A donor in a parabolic dot and a magnetic field

The confinement has ω_x = 4, ω_y = 4 and ω_z = 4, and B = 1 lies along z. In effective atomic units and without spin, H = ½(p + A)² + 8x² + 8y² + 8z² − 1/r, with A = (−½y, ½x, 0). Enclose E, the lowest level with L_z = m = −3 and odd parity under z → −z, in the 3D continuum.

Bounds, including intermediate ones, are rounded outwards (lower ones down, upper ones up). Gaps and percentages come from the printed numbers.

In this sector H = H₀ − 1/r with H₀ = ½p² + 8.125ρ² + 8z² − 1.5, where ρ² = x² + y². Its transverse frequency is 4.031. Its spectrum in the sector starts at E₀ = 4·4.031 + 1.5·4 − 1.5 ≈ 20.62.

Dropping the harmonic terms leaves the Coulomb level n = 5, so E ≥ −1/50 − 1.5. By the diamagnetic inequality in the half-space z > 0, 0.05(p + A)² − 1/r ≥ −0.125/0.1. The rest of H is at least 19.6273, so E ≥ 18.3773. The tangent 8.125ρ² ≥ 12.0866 − 4.495/ρ² turns |m| = 3 into 0.1 and n into 2.1, so dropping the well in z, E ≥ 10.4732. Giving 0.021p² to the attraction puts its level n = 5 at −0.02/0.042. Then H₀ − 0.021p² starts at 22.1245·√0.958 − 1.5 ≥ 20.1549. Together, E ≥ 19.6787. From above, the trial function r⁴ e^(−λr) with nℓ = 5g has ⟨H⟩ = 0.5λ² − 0.2λ − 1.5 + 267/λ², and λ = 4.9 gives E ≤ 20.6454.

To prove E ≥ ε, show that H − ε has no negative eigenvalue. For a share t of the kinetic energy, write H − ε = [t(p² + λ²)/2 − 1/r] + W. The bracket is diagonal in the Sturmians, which are Coulomb functions with the common exponent λ and ⟨1/r⟩ = 1. Its entries are tλn − 1, with n = radial nodes + ℓ + 1, so only the first few are negative. If W ≥ 0, then W ≥ WP(PWP)⁻¹PW for any projector P (Aronszajn), and with P on a few Sturmians that leaves a finite matrix. For one function φ, with w = ⟨s, Wφ⟩ on each Sturmian s, the determinant changes sign, so that one negative eigenvalue is lifted, if ⟨φ, Wφ⟩ + Σw²/(tλn − 1) < 0. Sturmians left out of a table have w = 0.

Take t = 0.03925, λ = 5 and ε = 19.6953. Then H₀ − 0.019625p² starts at 22.124515·√0.96075 − 1.5 ≥ 20.18597. That is at least ε + tλ²/2 = 20.185925, so W ≥ 0. For the single Sturmian φ with nℓ = 5g,
  Wφ = [24.01875/r − 33.6953 + 8.125ρ² + 8z²]φ.
The table has each operator's element between s and φ at λ = 1. By scaling, w is their sum with the weights −33.6953/5 = −6.73906, 8.125/5³ = 0.065 and 8/5³ = 0.064, plus 24.01875 for s = φ.
s (nℓ) | overlap | ρ² | z² | w | tλn − 1 | w²/(tλn − 1)
5g | 5 | 120 | 45 | 1.0035 | −0.01875 | −53.707
6g | −√10/2 | −36√10 | −27√10/2 | 0.52345 | 0.1775 | 1.5437
7g | 0 | 72√55/11 | 27√55/11 | 4.3203 | 0.37375 | 49.940
7i | 0 | −42√110/11 | 42√110/11 | −0.040045 | 0.37375 | 0.00429
8g | 0 | −12√55/11 | −9√55/22 | −0.72005 | 0.57 | 0.90960
8i | 0 | 6√385/11 | −6√385/11 | 0.010703 | 0.57 | 2.01e-4
The last column and ⟨φ, Wφ⟩ = 1.0035 add up to −0.31 < 0. That lifts the bracket's only negative entry, so E ≥ 19.6953.

Now P takes all Sturmians with n ≤ N. The upper bound is Rayleigh–Ritz's in the same shells, with its own λ, and both are checked in interval arithmetic.
N | functions | λ | t | lower | upper | gap/binding | seconds, given λ
5 | 1 | 5.5 | 0.0353 | 19.696 | 20.68 | 1.1 | 0.01
6 | 2 | 7 | 0.02603 | 19.696 | 20.00 | 0.33 | 0.01
7 | 4 | 8 | 0.02149 | 19.697 | 19.83 | 0.14 | 0.01
9 | 9 | 6 | 0.03174 | 19.6992 | 19.721 | 0.024 | 0.02
11 | 16 | 6 | 0.03173 | 19.69946 | 19.7008 | 0.0014 | 0.02
14 | 30 | 6 | 0.03173 | 19.699507 | 19.699549 | 4.5e-5 | 0.02
18 | 56 | 10 | 0.01513 | 19.6995332 | 19.69953724 | 4.4e-6 | 0.03
24 | 110 | 12 | 0.011 | 19.69953718277 | 19.69953718306 | 3.1e-10 | 0.03
With E₀ ≈ 20.624515496597, the binding energy obeys 0.92497831353 ≤ E₀ − E ≤ 0.92497831383, and relative gaps use its lower end. The earlier lower bounds fall short of the best upper one by 2290% (free atom), 143% (diamagnetic inequality), 997% (tangent), 2.3% (shared kinetic energy) and 0.46% (one-function projection).

Keeping only the lowest angular momenta, at N = 14 and the same λ, with t searched afresh:
max ℓ | its weight in ψ at N = 24 (uncertified) | lower | upper
4 | 0.999984 | 19.699470 | 19.69968
6 | 1.5e-5 | 19.699507 | 19.699549
8 | 1.5e-10 | 19.699507 | 19.699549
10 | <1e-12 | 19.699507 | 19.699549

The best Ritz function's moments (uncertified), with the first trial's in brackets, are ⟨1/r⟩ ≈ 0.930 (0.980), ⟨ρ²⟩ ≈ 0.972 (1.00) and ⟨z²⟩ ≈ 0.367 (0.375).

Other levels, bounded the same way:
sector | level | lower | upper | level − E ≥ | ≤
m = 0, even in z | 1 | 3.59567 | 3.59575 | −16.10387 | −16.10378
m = 0, odd in z | 1 | 8.48707 | 8.48717 | −11.21247 | −11.21236
m = −1, even in z | 1 | 8.01589 | 8.01596 | −11.68365 | −11.68357

Varying a factor on the confining frequencies:
factor | E₀ | binding at least | at most
0.3 | 5.5 | 0.52240 | 0.52245
0.7 | 14.08 | 0.77699 | 0.77703
1 | 20.62 | 0.92497 | 0.92498
1.4 | 29.39 | 1.09196 | 1.09197